Barta's rule for the spin-1/2 XXZ model on a triangular prism

The bonds ⟨ij⟩ are 1–2, 1–3, 1–4, 2–3, 2–5, 3–6, 4–5, 4–6, 5–6. H = Σ J [SᵢˣSⱼˣ + SᵢʸSⱼʸ + Δ SᵢᶻSⱼᶻ], in the sector whose total Sᶻ is N below its maximum. Does Barta's rule, that E₀ ≥ min Hψ/ψ for positive ψ, apply to the lowest level E₀ of the sector named? Enclose that level.
  (a) N = 2; J = 8 on 1–4, 2–5, 3–6 and 4 elsewhere; Δ = 1; even under the site swap (1 4)(2 5)(3 6) and even under the site swap (1 4)(2 6)(3 5)
  (b) N = 2; J = 4; Δ = −1/2; even under the site swap (1 4)(2 5)(3 6) and even under the site swap (1 4)(2 6)(3 5)
  (c) N = 2; J = 4; Δ = −2; even under the site swap (1 4)(2 5)(3 6) and even under the site swap (1 4)(2 6)(3 5)

Bounds are rounded outwards (lower ones down, upper ones up). Percentages come from the rounded numbers as printed.

(a) The amplitudes (with their weights) are ψ₁ on ↓↓↑↑↑↑ (4), ψ₂ on ↓↑↑↓↑↑ (1), ψ₃ on ↓↑↑↑↓↑ (4), ψ₄ on ↑↓↓↑↑↑ (2), ψ₅ on ↑↓↑↑↓↑ (2), ψ₆ on ↑↓↑↑↑↓ (2). The weight w counts the configurations that share an amplitude, up to a sign. H is symmetric for the squared norm Σ wψ², and ⟨H⟩ = Σ wψ(Hψ)/Σ wψ². Now
  (Hψ)₁ = 2ψ₁ + 8ψ₃ + 2ψ₄
  (Hψ)₂ = 4ψ₂ + 8ψ₃
  (Hψ)₃ = 8ψ₁ + 2ψ₂ − 2ψ₃ + 2ψ₅ + 2ψ₆
  (Hψ)₄ = 4ψ₁ + 8ψ₆
  (Hψ)₅ = 4ψ₃ + 4ψ₅ + 4ψ₆
  (Hψ)₆ = 4ψ₃ + 8ψ₄ + 4ψ₅ − 4ψ₆
The rule needs every off-diagonal element of H to be negative or zero. Around ψ₅ → ψ₃ → ψ₆ → ψ₅ the elements are 4, 2, 4. An odd number are positive, and changing the signs of amplitudes keeps the elements' product. So they cannot all be made negative, and the rule does not apply.

For an upper bound, ψ = (3, 2, −4, −6, −1, 8) has Hψ = (−38, −24, 50, 76, 12, −100) and ⟨H⟩ = (−456 − 48 − 800 − 912 − 24 − 1600)/(36 + 4 + 64 + 72 + 2 + 128) = −640/51 ≤ −12.5490. Yet (1, 1, 1, 1, 1, 1) goes to (12, 12, 12, 12, 12, 12), from which the rule would give the false E₀ ≥ 12.

Making every off-diagonal element negative can only lower E₀, as replacing ψ by |ψ| shows, and then the rule holds. That matrix maps (4, 3, 6, 7, 4, 10) to (−54, −36, −78, −96, −48, −136), so E₀ ≥ −96/7 ≥ −13.7143. Completing squares keeps the signs:
  ⟨ψ|H + 38/3|ψ⟩ = (2/75)(25ψ₂ + 12ψ₃)² + (4/57)(6ψ₁ + 19ψ₄ + 12ψ₆)² + (4/75)(6ψ₃ + 25ψ₅ + 6ψ₆)² + (8/1425)(100ψ₁ + 57ψ₃ − 9ψ₆)² + (28/975)(24ψ₃ + 13ψ₆)² + (2072/975)ψ₃² ≥ 0,
so E₀ ≥ −38/3.

Hence −12.6667 ≤ E₀ ≤ −12.5490, a gap of 1.4% of the trial energy's depth below the best unsymmetrized configuration (at −4). Numerically (uncertified) E₀ ≈ −12.5498, so the lower bound has over 99% of the slack.

(b) Now
  (Hψ)₁ = (3/2)ψ₁ + 4ψ₃ + 2ψ₄
  (Hψ)₂ = −(1/2)ψ₂ + 8ψ₃
  (Hψ)₃ = 4ψ₁ + 2ψ₂ + (7/2)ψ₃ + 2ψ₅ + 2ψ₆
  (Hψ)₄ = 4ψ₁ − (1/2)ψ₄ + 4ψ₆
  (Hψ)₅ = 4ψ₃ − (1/2)ψ₅ + 4ψ₆
  (Hψ)₆ = 4ψ₃ + 4ψ₄ + 4ψ₅ + (3/2)ψ₆
Around ψ₅ → ψ₃ → ψ₆ → ψ₅ the elements are 4, 2, 4, so again the rule does not apply.

For an upper bound, ψ = (−3, −4, 3, 6, 2, −6) has Hψ = (39/2, 26, −35/2, −39, −13, 35) and ⟨H⟩ = (−234 − 104 − 210 − 468 − 52 − 420)/(36 + 16 + 36 + 72 + 8 + 72) = −31/5 = −6.2. Yet (1, 1, 2, 1, 1, 2) goes to (23/2, 31/2, 19, 23/2, 31/2, 19), from which the rule would give the false E₀ ≥ 19/2.

With its off-diagonal elements made negative, H maps (5, 8, 7, 9, 10, 11) to (−77/2, −60, −107/2, −137/2, −77, −175/2), so E₀ ≥ −175/22 ≥ −7.9546. Better,
  ⟨ψ|H + 13/2|ψ⟩ = (2/3)(3ψ₂ + 4ψ₃)² + (4/3)(2ψ₁ + 3ψ₄ + 2ψ₆)² + (4/3)(2ψ₃ + 3ψ₅ + 2ψ₆)² + (4/3)(−2ψ₁ + ψ₃ + 2ψ₆)² + (1/3)(8ψ₁ + 7ψ₃)² + (19/3)ψ₃² ≥ 0,
so E₀ ≥ −13/2.

Hence −6.5 ≤ E₀ ≤ −6.2, a gap of 5.3% of the trial energy's depth below the best unsymmetrized configuration (at −1/2). Numerically E₀ ≈ −6.2115, so the lower bound has 96% of the slack.

(c) Now
  (Hψ)₁ = 4ψ₃ + 2ψ₄
  (Hψ)₂ = −2ψ₂ + 8ψ₃
  (Hψ)₃ = 4ψ₁ + 2ψ₂ + 8ψ₃ + 2ψ₅ + 2ψ₆
  (Hψ)₄ = 4ψ₁ − 2ψ₄ + 4ψ₆
  (Hψ)₅ = 4ψ₃ − 2ψ₅ + 4ψ₆
  (Hψ)₆ = 4ψ₃ + 4ψ₄ + 4ψ₅ + 6ψ₆
Around ψ₅ → ψ₃ → ψ₆ → ψ₅ the elements are 4, 2, 4, so again the rule does not apply.

For an upper bound, ψ = (−2, −2, 1, 4, 1, −2) has Hψ = (12, 12, −6, −24, −6, 12) and ⟨H⟩ = (−96 − 24 − 24 − 192 − 12 − 48)/(16 + 4 + 4 + 32 + 2 + 8) = −6. Yet (1, 1, 3, 1, 1, 3) goes to (14, 22, 38, 14, 22, 38), from which the rule would give the false E₀ ≥ 38/3.

With its off-diagonal elements made negative, H maps (6, 8, 5, 11, 10, 8) to (−42, −56, −36, −78, −72, −56), so E₀ ≥ −36/5 = −7.2. Better,
  ⟨ψ|H + 6|ψ⟩ = 4(ψ₂ + 2ψ₃)² + 8(ψ₁ + ψ₄ + ψ₆)² + 8(ψ₃ + ψ₅ + ψ₆)² + 8(−ψ₁ + ψ₆)² + 8(ψ₁ + 2ψ₃)² ≥ 0,
so E₀ ≥ −6. The bounds meet, so E₀ = −6.